Finite-size gap criteria for a 5-state chain with a matrix-product ground state

On an infinite chain with the states |0⟩, |1⟩, |2⟩, |3⟩, |4⟩, Ω has amplitudes ⋯A(s₁)A(s₂)⋯, where
A(0) = [[0,0,1], [1,0,0], [0,−1,0]]
A(1) = [[1,0,0], [0,1,0], [0,0,−1]]
A(2) = [[0,0,0], [0,0,0], [0,0,1]]
A(3) = [[0,1,0], [0,0,1], [1,0,0]]
A(4) = [[0,0,1], [1,0,0], [0,1,0]]
In H = Σhᵢ, each h projects 2 adjacent sites on the kernel of their density matrix in Ω. Bound the bulk gap Δ.

All bounds are rounded outwards (lower ones down, upper ones up). The percentage width comes from the printed bounds.

The entries of A(s₁)A(s₂) give the 2-site states that occur in Ω:
(1,1): |03⟩ + |11⟩ + |30⟩ + |34⟩ + |43⟩
(1,2): −|00⟩ + |04⟩ + |13⟩ + |31⟩ − |40⟩ + |44⟩
(1,3): −|01⟩ + |02⟩ + |10⟩ + |14⟩ + |33⟩ − |41⟩ + |42⟩
(2,1): |01⟩ + |10⟩ + |14⟩ + |33⟩ + |41⟩
(2,2): |03⟩ + |11⟩ − |30⟩ + |34⟩ + |43⟩
(2,3): |00⟩ + |04⟩ + |13⟩ − |31⟩ + |32⟩ + |40⟩ + |44⟩
(3,1): −|00⟩ − |04⟩ − |13⟩ + |23⟩ + |31⟩ + |40⟩ + |44⟩
(3,2): −|01⟩ + |10⟩ − |14⟩ − |20⟩ + |24⟩ + |33⟩ + |41⟩
(3,3): −|03⟩ + |11⟩ − |12⟩ − |21⟩ + |22⟩ + |30⟩ + |34⟩ + |43⟩
They span 9 of 25 dimensions. Products of length 2 span all 3×3 matrices and 3 sites have exactly 9 zero-energy states. So on any longer stretch those differ only by their end indices, and Ω is the infinite chain's only one. The range of h is the orthogonal complement, spanned by these orthogonal vectors (squared norms in brackets):
φ₁ = |00⟩ + |31⟩ (2); φ₂ = |04⟩ − |13⟩ (2); φ₃ = 2|23⟩ + 2|32⟩ − |40⟩ − |44⟩ (10); φ₄ = |00⟩ + 2|23⟩ − |31⟩ − 2|32⟩ − |40⟩ + |44⟩ (12); φ₅ = |00⟩ − 2|04⟩ − 2|13⟩ − 2|23⟩ − |31⟩ + 2|32⟩ − 3|40⟩ + 3|44⟩ (36)
φ₆ = |02⟩ − |42⟩ (2); φ₇ = |10⟩ − |33⟩ (2); φ₈ = |20⟩ + |24⟩ (2); φ₉ = |01⟩ + |02⟩ − |14⟩ + |42⟩ (4); φ₁₀ = |01⟩ − |02⟩ + |10⟩ − |14⟩ + |33⟩ − 2|41⟩ − |42⟩ (10); φ₁₁ = 9|01⟩ + |02⟩ − 6|10⟩ + 11|14⟩ − 20|20⟩ + 20|24⟩ − 6|33⟩ − 8|41⟩ + |42⟩ (1140)
φ₁₂ = |11⟩ − |34⟩ (2); φ₁₃ = |12⟩ − |21⟩ (2); φ₁₄ = |03⟩ − |12⟩ − |21⟩ − |43⟩ (4); φ₁₅ = |03⟩ − |11⟩ + 2|22⟩ − |34⟩ + |43⟩ (8); φ₁₆ = |11⟩ + |12⟩ + |21⟩ + 2|22⟩ + |34⟩ − 2|43⟩ (12)

H² is H plus anticommutators, and only those of overlapping terms can be negative. Projectors obey {h₁,h₂} ≥ −c(h₁ + h₂), where c² is the largest eigenvalue x < 1 of h₁h₂. Its distinct blocks with such an x above 0:
On the 41 states connected to |000⟩ h₁ and h₂ have ranks 26 and 26; x = 0.793
On the 42 states connected to |001⟩ h₁ and h₂ have ranks 27 and 27; x = 0.894
On the 42 states connected to |003⟩ h₁ and h₂ have ranks 27 and 27; x = 0.824
So c ≤ 0.946: H² ≥ (1 − 2c)H has coefficient −0.892 and fails.

Finite-size criteria. Let εₘ be the least nonzero level of m consecutive terms. Here ε₃ ≥ 0.0833, so for weights wⱼ the translates of (Σwⱼhⱼ)² sum to at least ε₃(Σwⱼ)²H/3, by Cauchy–Schwarz. That sum counts the products of terms n apart with weight qₙ = Σwⱼwⱼ₊ₙ. Compared with q₁H², it lacks only products of commuting terms, which are ≥ 0, and h² = h bounds its excess.
Knabe's flat weights: w = (1, 1, 1), q = (3, 2, 1), so 2H² + H ≥ (3²/3)·0.0833H, which is empty unless ε₃ > 1/3.
Gosset and Mozgunov's j(m + 1 − j): w = (3, 4, 3), q = (34, 24, 9), so 24H² + 10H ≥ (10²/3)·0.0833H, which is empty unless ε₃ > 3/10.

The transfer map E(X) = ΣA(s)XA(s)ᵀ is [[1,1,2], [2,1,1], [1,2,2]] on X₁₁,X₂₂,X₃₃ and [[1,1,2], [0,−1,1], [1,0,−1]] on X₁₂,X₂₃,X₃₁ (likewise transposed). From (x³ + x² − 3x − 4)²(x³ − 4x² − x − 3) = 0 its top eigenvalue is λ = 4.384, with left eigenvector L = diag(1, 1.052, 1.280) and right R = diag(1, 0.9505, 1.217). The next in modulus is 1.831, so the correlation length is 1.15.

Upper bound. Superpose, with phases zˣ = e^(ikx), the states in which site x has B in place of A, where B(0) = 4e₁₁, B(1) = 3e₁₂ + e₂₃, B(2) = 0, B(3) = 4e₁₃ + e₂₁, B(4) = 4e₁₁ + e₃₃ in matrix units eᵢⱼ. A term of H feels only the copies with B under it, and each φ contributes (from unrounded λ, L and R, here and below):
φ | N = ⟨φ|BA + zAB⟩ | tr(N†LNR)/‖φ‖²
φ₁ | ze₁₃ + (1+4z)e₂₁ + 3ze₃₂ | 15.03 + 4.208 cos k
φ₂ | (1−3z)e₁₃ + (−1+3z)e₂₁ | 11.34 − 6.807 cos k
φ₃ | −ze₁₃ − 8ze₂₁ | 6.855
φ₄ | (−1+4z)e₂₁ + (2−3z)e₃₂ | 2.809 − 1.918 cos k
φ₅ | (2−8z)e₁₃ + (−3−6z)e₂₁ + (6−3z)e₃₂ | 5.134 − 1.246 cos k
φ₆ | −e₃₃ | 0.7788
φ₇ | (−1+3z)e₁₁ − 2e₂₂ − 4ze₃₃ | 19.46 − 3.000 cos k
φ₈ | ze₃₃ | 0.7788
φ₉ | (1−4z)e₁₁ + (−1+3z)e₂₂ + e₃₃ | 7.139 − 3.500 cos k
φ₁₀ | ze₁₁ + (−1−3z)e₂₂ + (1+2z)e₃₃ | 1.879 + 1.223 cos k
φ₁₁ | (−5+14z)e₁₁ + (11+3z)e₂₂ + (9−32z)e₃₃ | 1.818 − 0.8519 cos k
φ₁₂ | (−1+3z)e₁₂ − 2e₂₃ − 4ze₃₁ | 17.55 − 2.852 cos k
φ₁₃ | e₂₃ | 0.6401
φ₁₄ | −e₂₃ + (−1−2z)e₃₁ | 1.920 + 1.280 cos k
φ₁₅ | (1−3z)e₁₂ + 6ze₂₃ + (1−4z)e₃₁ | 9.669 − 1.993 cos k
φ₁₆ | (−1+3z)e₁₂ + (1−6z)e₂₃ + (−2+2z)e₃₁ | 5.593 − 2.609 cos k
The sum 108.4 − 18.07 cos k, over λ²tr(LR) = 68.38, is the energy per site: 1.321 at k = 0. Copies 0,1,2,3 sites apart overlap by 4.10, 0.831, 0.648, 0.197, and the Fourier sum of all overlaps is the squared norm per site, 7.773. So Δ ≤ 0.170. The single mode Σₓe^(ikx)(Oₓ − ⟨O⟩)Ω with O = |4⟩⟨3| and k = 0 gives 0.514. Optimizing B on 1, 2, 3 sites (36, 180, 900 parameters, 9 s) gives Δ ≤ 0.147, 0.117, 0.113 at k = 0.

The lower bounds from each length follow, but no length makes a finite-size criterion positive. A semidefinite program also finds a γ for which H² − γH splits into positive m-term pieces and positive distant products, so Δ ≥ γ.
m | largest matrix | εₘ ≥ | unknowns in the program | γ | seconds
2 | 42 | 0.0543 | 51 | fails (≈ −0.60) | 0.07
3 | 209 | 0.0833 | 2301 | 0.0343 | 7

So 0.0343 ≤ Δ ≤ 0.113, a width of 70% of the upper bound.